A conformal image of the disc, of degree 7

The region is the image of |z| < 1 under f = z + z²/2 + z³/3 + z⁴/4 + z⁵/5 + z⁶/8 + 3z⁷/28. Bound the lowest eigenvalue λ of the continuum −∇² with a hard wall.

Bounds are rounded outwards (lower ones down, upper ones up). Gaps and percentages come from the printed bounds.

Here f′ = 1 + z + z² + z³ + z⁴ + 3z⁵/4 + 3z⁶/4. As (1 − z)f′ = 1 − z⁵/4 − 3z⁷/4 has a positive real part, f is close-to-convex and so one-to-one (Kaplan). Pulled back to the disc, with z = r exp(iθ), the problem is −∇²ψ = λ|f′|²ψ. The area is π(1 + 1/2 + 1/3 + 1/4 + 1/5 + 3/32 + 9/112) ≤ 2.45745π, so with j = 2.4048255…, Faber–Krahn gives λ ≥ j²/2.45745 ≥ 2.353. The trial state 1 − r² gives λ ≤ 1/(1/6 + 1/24 + 1/60 + 1/120 + 1/210 + 3/1792 + 1/896) ≤ 4.152. The torsion function solves −∇²w₁ = |f′|² term by term:

source | term of w₁ | ∫source×w₁/π
1 | (1 − r²)/4 | 329/1536
r² | (1 − r⁴)/16 | 473/6144
r⁴ | (1 − r⁶)/36 | 349/8640
r⁶ | (1 − r⁸)/64 | 0.02507
r⁸ | (1 − r¹⁰)/100 | 0.01714
9r¹⁰/16 | (1 − r¹²)/256 | 0.00702
9r¹²/16 | 9(1 − r¹⁴)/3136 | 0.00535
2r × cos θ | (r − r³)/4 × cos θ | 0.09031
2r³ × cos θ | (r − r⁵)/12 × cos θ | 55/1152
2r⁵ × cos θ | (r − r⁷)/24 × cos θ | 0.02977
2r⁷ × cos θ | (r − r⁹)/40 × cos θ | 0.02042
3r⁹/2 × cos θ | (r − r¹¹)/80 × cos θ | 0.01118
9r¹¹/8 × cos θ | 3(r − r¹³)/448 × cos θ | 0.00640
2r² × cos 2θ | (r² − r⁴)/6 × cos 2θ | 19/576
2r⁴ × cos 2θ | (r² − r⁶)/16 × cos 2θ | 0.02055
2r⁶ × cos 2θ | (r² − r⁸)/30 × cos 2θ | 71/5040
3r⁸/2 × cos 2θ | (r² − r¹⁰)/64 × cos 2θ | 0.00771
3r¹⁰/2 × cos 2θ | 3(r² − r¹²)/280 × cos 2θ | 0.00588
2r³ × cos 3θ | (r³ − r⁵)/8 × cos 3θ | 11/768
2r⁵ × cos 3θ | (r³ − r⁷)/20 × cos 3θ | 0.00978
3r⁷/2 × cos 3θ | (r³ − r⁹)/48 × cos 3θ | 43/8064
3r⁹/2 × cos 3θ | 3(r³ − r¹¹)/224 × cos 3θ | 0.00406
2r⁴ × cos 4θ | (r⁴ − r⁶)/10 × cos 4θ | 31/4800
3r⁶/2 × cos 4θ | (r⁴ − r⁸)/32 × cos 4θ | 0.00351
3r⁸/2 × cos 4θ | (r⁴ − r¹⁰)/56 × cos 4θ | 25/9408
3r⁵/2 × cos 5θ | (r⁵ − r⁷)/16 × cos 5θ | 1/512
3r⁷/2 × cos 5θ | 3(r⁵ − r⁹)/112 × cos 5θ | 0.00147
3r⁶/2 × cos 6θ | 3(r⁶ − r⁸)/56 × cos 6θ | 0.00072

The last column adds up to m₁ ≤ 0.72346. The disc with the same torsional rigidity πm₁ has a lower level (Kohler-Jobin), so λ ≥ j²/√(8m₁) ≥ 2.4038. Iterate −∇²wₙ₊₁ = |f′|²wₙ exactly, with mₙ = ∫|f′|²wₙ/π and m₀ = area/π. Then wₙ has the energy m₂ₙ₋₁/m₂ₙ, an upper bound, and the variance m₂ₙ₋₂/m₂ₙ − (m₂ₙ₋₁/m₂ₙ)². From below, Payne–Rayner's (∫ψ)² ≥ (4π/λ)∫ψ² gives λ²ⁿ⁺¹ ≥ 4/m₂ₙ, and Temple can use λ₂ ≥ 4.7, twice Faber–Krahn's bound (Krahn–Szegő).

n | m₂ₙ₋₁ | m₂ₙ | variance | Payne–Rayner | Temple | upper | Temple's gap/upper | time so far
1 | 0.723452 | 0.287162 | 2.211 | 2.4060 | 1.505 | 2.520 | 40% | 5 ms
2 | 0.117741 | 0.0485339 | 0.031 | 2.4165 | 2.412 | 2.426 | 0.58% | 30 ms
3 | 0.0200257 | 0.00826437 | 0.0011 | 2.4185 | 2.42265 | 2.42314 | 0.020% | 0.1 s

The best mixtures of the first two, three and four iterates put λ in [2.4168, 2.4235], [2.423005, 2.423025] and [2.423022, 2.423023]. Against the last upper bound, Faber–Krahn is 2.9% too low, and Kohler-Jobin 0.79%.